Frustration among ten commuting Pauli strings on six qubits

Each site has a spin ½ with Pauli matrices X, Y, Z, and a string is a product of these. Using the relations among its commuting terms, find the lowest eigenvalue E₀ of
  (a) H = Z₁X₄ − Z₂Z₅ + 2Z₃Y₆ − Z₁X₂Z₃Y₅ − Z₁Z₂X₃Z₆ − 2Z₁Z₂Y₃X₆ + 2X₁X₂Z₄X₅ + 2Y₁Z₂Z₄Y₆ + Y₁Y₃Y₄Z₆ + Y₂X₃Y₅X₆
  (b) H = Z₁Z₄ + 3X₂X₅ − Z₃Y₆ + 2Z₁Y₂Z₃Y₅ − 3Z₁X₂X₃X₆ + Y₁Z₂X₄Y₅ + 2Y₁Y₂X₄Z₅ + 3Y₁X₂Y₄Y₆ − 3Z₁Y₃X₅Z₆ − 3Y₂Z₄Y₅Y₆
  (c) H = −Z₁X₄ − Z₂Z₅ − Z₃Y₆ + 3Z₁X₂Z₃X₅ − 3X₁Y₂Y₄X₅ − X₂Z₃X₄X₅ + Y₂Y₃X₅X₆ − X₂X₄X₅Y₆ − 2X₃X₄Z₅X₆ − 3Y₃X₄Z₅Z₆
  (d) H = −4Z₁X₄ − 2X₂Z₅ − 4Z₃Z₆ − 3Z₁X₂Y₃X₆ + 5Y₁Z₂Y₄Y₅ + 2X₁Y₂Z₄X₅ − 2Y₁X₂Z₄Z₆ − 5Y₁Z₃Z₄Z₅ − 5Y₁X₃Y₄X₆ − 5X₁Y₄Z₅Z₆

(a) Give each string the sign that H favours: g₁ = −Z₁X₄, g₂ = Z₂Z₅, g₃ = −Z₃Y₆, g₄ = Z₁X₂Z₃Y₅, g₅ = Z₁Z₂X₃Z₆, g₆ = Z₁Z₂Y₃X₆, g₇ = −X₁X₂Z₄X₅, g₈ = −Y₁Z₂Z₄Y₆, g₉ = −Y₁Y₃Y₄Z₆, g₁₀ = −Y₂X₃Y₅X₆. With the projectors uₖ = (1 − gₖ)/2,
  H = −14 + 2u₁ + 2u₂ + 4u₃ + 2u₄ + 2u₅ + 4u₆ + 4u₇ + 4u₈ + 2u₉ + 2u₁₀.

Where a product is −1, at least one factor is −1. Among the frustrated products are
  g₁g₆g₈g₉ = (−Z₂Y₃X₄X₆)(−Y₁Z₂Z₄Y₆)(−Y₁Y₃Y₄Z₆) = (Y₁Y₃Y₄Z₆)(−Y₁Y₃Y₄Z₆) = −1, so u₁ + u₆ + u₈ + u₉ ≥ 1
  g₂g₅g₇g₈g₁₀ = (Z₁X₃Z₅Z₆)(−X₁X₂Z₄X₅)(−Y₁Z₂Z₄Y₆)(−Y₂X₃Y₅X₆) = (Y₁X₂X₃Z₄Y₅Z₆)(−Y₁Z₂Z₄Y₆)(−Y₂X₃Y₅X₆) = (Y₂X₃Y₅X₆)(−Y₂X₃Y₅X₆) = −1, so u₂ + u₅ + u₇ + u₈ + u₁₀ ≥ 1
With weights 2 and 2 they add up to 2u₁ + 2u₂ + 2u₅ + 2u₆ + 2u₇ + 4u₈ + 2u₉ + 2u₁₀ ≥ 4. No coefficient exceeds H's, so E₀ ≥ −14 + 4 = −10.

The strings g₁, g₂, g₃, g₄, g₅ and g₇ are independent, so some state has g₁ = g₂ = g₃ = g₄ = g₅ = g₇ = 1. In it
  g₆ = g₃g₅ = 1
  g₈ = −g₂g₃g₄g₇ = −1
  g₉ = g₁g₂g₄g₅g₇ = 1
  g₁₀ = g₃g₄g₅ = 1
It pays for g₈, and has energy −14 + 4 = −10. The bounds meet, so E₀ = −10.

(b) Let g₁ = −Z₁Z₄, g₂ = −X₂X₅, g₃ = Z₃Y₆, g₄ = −Z₁Y₂Z₃Y₅, g₅ = Z₁X₂X₃X₆, g₆ = −Y₁Z₂X₄Y₅, g₇ = −Y₁Y₂X₄Z₅, g₈ = −Y₁X₂Y₄Y₆, g₉ = Z₁Y₃X₅Z₆, g₁₀ = Y₂Z₄Y₅Y₆. Then
  H = −22 + 2u₁ + 6u₂ + 2u₃ + 4u₄ + 6u₅ + 2u₆ + 4u₇ + 6u₈ + 6u₉ + 6u₁₀.

Among the frustrated products are
  g₆g₈g₁₀ = (−Y₂Z₄Y₅Y₆)(Y₂Z₄Y₅Y₆) = −1, so u₆ + u₈ + u₁₀ ≥ 1
  g₂g₃g₅g₉ = (−X₂Z₃X₅Y₆)(Z₁X₂X₃X₆)(Z₁Y₃X₅Z₆) = (−Z₁Y₃X₅Z₆)(Z₁Y₃X₅Z₆) = −1, so u₂ + u₃ + u₅ + u₉ ≥ 1
  g₁g₂g₄g₅g₉g₁₀ = (Z₁X₂Z₄X₅)(−Z₁Y₂Z₃Y₅)(Z₁X₂X₃X₆)(Z₁Y₃X₅Z₆)(Y₂Z₄Y₅Y₆) = (Z₂Z₃Z₄Z₅)(Z₁X₂X₃X₆)(Z₁Y₃X₅Z₆)(Y₂Z₄Y₅Y₆) = (−Z₁Y₂Y₃Z₄Z₅X₆)(Z₁Y₃X₅Z₆)(Y₂Z₄Y₅Y₆) = (−Y₂Z₄Y₅Y₆)(Y₂Z₄Y₅Y₆) = −1, so u₁ + u₂ + u₄ + u₅ + u₉ + u₁₀ ≥ 1
With weights 2, 2 and 2 they add up to 2u₁ + 4u₂ + 2u₃ + 2u₄ + 4u₅ + 2u₆ + 2u₈ + 4u₉ + 4u₁₀ ≥ 6, so E₀ ≥ −22 + 6 = −16.

The strings g₁, g₂, g₃, g₄, g₅ and g₆ are independent, so some state has g₁ = g₃ = g₆ = −1, g₂ = g₄ = g₅ = 1. In it
  g₇ = −g₂g₆ = 1
  g₈ = −g₁g₃g₄g₆ = 1
  g₉ = −g₂g₃g₅ = 1
  g₁₀ = g₁g₃g₄ = 1
It pays for g₁, g₃ and g₆, and has energy −22 + 2 + 2 + 2 = −16. The bounds meet, so E₀ = −16.

(c) Let g₁ = Z₁X₄, g₂ = Z₂Z₅, g₃ = Z₃Y₆, g₄ = −Z₁X₂Z₃X₅, g₅ = X₁Y₂Y₄X₅, g₆ = X₂Z₃X₄X₅, g₇ = −Y₂Y₃X₅X₆, g₈ = X₂X₄X₅Y₆, g₉ = X₃X₄Z₅X₆, g₁₀ = Y₃X₄Z₅Z₆. Then
  H = −17 + 2u₁ + 2u₂ + 2u₃ + 6u₄ + 6u₅ + 2u₆ + 2u₇ + 2u₈ + 4u₉ + 6u₁₀.

Among the frustrated products are
  g₁g₄g₆ = (−X₂Z₃X₄X₅)(X₂Z₃X₄X₅) = −1, so u₁ + u₄ + u₆ ≥ 1
  g₂g₇g₈g₁₀ = (−X₂Y₃Y₅X₆)(X₂X₄X₅Y₆)(Y₃X₄Z₅Z₆) = (−Y₃X₄Z₅Z₆)(Y₃X₄Z₅Z₆) = −1, so u₂ + u₇ + u₈ + u₁₀ ≥ 1
With weights 2 and 2 they add up to 2u₁ + 2u₂ + 2u₄ + 2u₆ + 2u₇ + 2u₈ + 2u₁₀ ≥ 4, so E₀ ≥ −17 + 4 = −13.

The strings g₁, g₂, g₃, g₄, g₅ and g₇ are independent, so some state has g₁ = g₂ = g₃ = g₄ = g₅ = g₇ = 1. In it
  g₆ = −g₁g₄ = −1
  g₈ = −g₁g₃g₄ = −1
  g₉ = g₁g₂g₄g₇ = 1
  g₁₀ = g₁g₂g₃g₄g₇ = 1
It pays for g₆ and g₈, and has energy −17 + 2 + 2 = −13. The bounds meet, so E₀ = −13.

(d) Let g₁ = Z₁X₄, g₂ = X₂Z₅, g₃ = Z₃Z₆, g₄ = Z₁X₂Y₃X₆, g₅ = −Y₁Z₂Y₄Y₅, g₆ = −X₁Y₂Z₄X₅, g₇ = Y₁X₂Z₄Z₆, g₈ = Y₁Z₃Z₄Z₅, g₉ = Y₁X₃Y₄X₆, g₁₀ = X₁Y₄Z₅Z₆. Then
  H = −37 + 8u₁ + 4u₂ + 8u₃ + 6u₄ + 10u₅ + 4u₆ + 4u₇ + 10u₈ + 10u₉ + 10u₁₀.

Among the frustrated products are
  g₁g₂g₇g₁₀ = (Z₁X₂X₄Z₅)(Y₁X₂Z₄Z₆)(X₁Y₄Z₅Z₆) = (−X₁Y₄Z₅Z₆)(X₁Y₄Z₅Z₆) = −1, so u₁ + u₂ + u₇ + u₁₀ ≥ 1
  g₁g₃g₈g₁₀ = (Z₁Z₃X₄Z₆)(Y₁Z₃Z₄Z₅)(X₁Y₄Z₅Z₆) = (−X₁Y₄Z₅Z₆)(X₁Y₄Z₅Z₆) = −1, so u₁ + u₃ + u₈ + u₁₀ ≥ 1
  g₂g₃g₄g₉g₁₀ = (X₂Z₃Z₅Z₆)(Z₁X₂Y₃X₆)(Y₁X₃Y₄X₆)(X₁Y₄Z₅Z₆) = (Z₁X₃Z₅Y₆)(Y₁X₃Y₄X₆)(X₁Y₄Z₅Z₆) = (−X₁Y₄Z₅Z₆)(X₁Y₄Z₅Z₆) = −1, so u₂ + u₃ + u₄ + u₉ + u₁₀ ≥ 1
  g₄g₅g₆g₈g₉ = (X₁Y₂Y₃Y₄Y₅X₆)(−X₁Y₂Z₄X₅)(Y₁Z₃Z₄Z₅)(Y₁X₃Y₄X₆) = (−Y₃X₄Z₅X₆)(Y₁Z₃Z₄Z₅)(Y₁X₃Y₄X₆) = (−Y₁X₃Y₄X₆)(Y₁X₃Y₄X₆) = −1, so u₄ + u₅ + u₆ + u₈ + u₉ ≥ 1
With weights 2, 6, 2 and 4 they add up to 8u₁ + 4u₂ + 8u₃ + 6u₄ + 4u₅ + 4u₆ + 2u₇ + 10u₈ + 6u₉ + 10u₁₀ ≥ 14, so E₀ ≥ −37 + 14 = −23.

The strings g₁, g₂, g₃, g₄, g₅ and g₇ are independent, so some state has g₁ = g₂ = g₃ = g₄ = g₅ = g₇ = 1. In it
  g₆ = −g₁g₂g₅ = −1
  g₈ = g₂g₃g₇ = 1
  g₉ = g₁g₃g₄g₇ = 1
  g₁₀ = −g₁g₂g₇ = −1
It pays for g₆ and g₁₀, and has energy −37 + 4 + 10 = −23. The bounds meet, so E₀ = −23.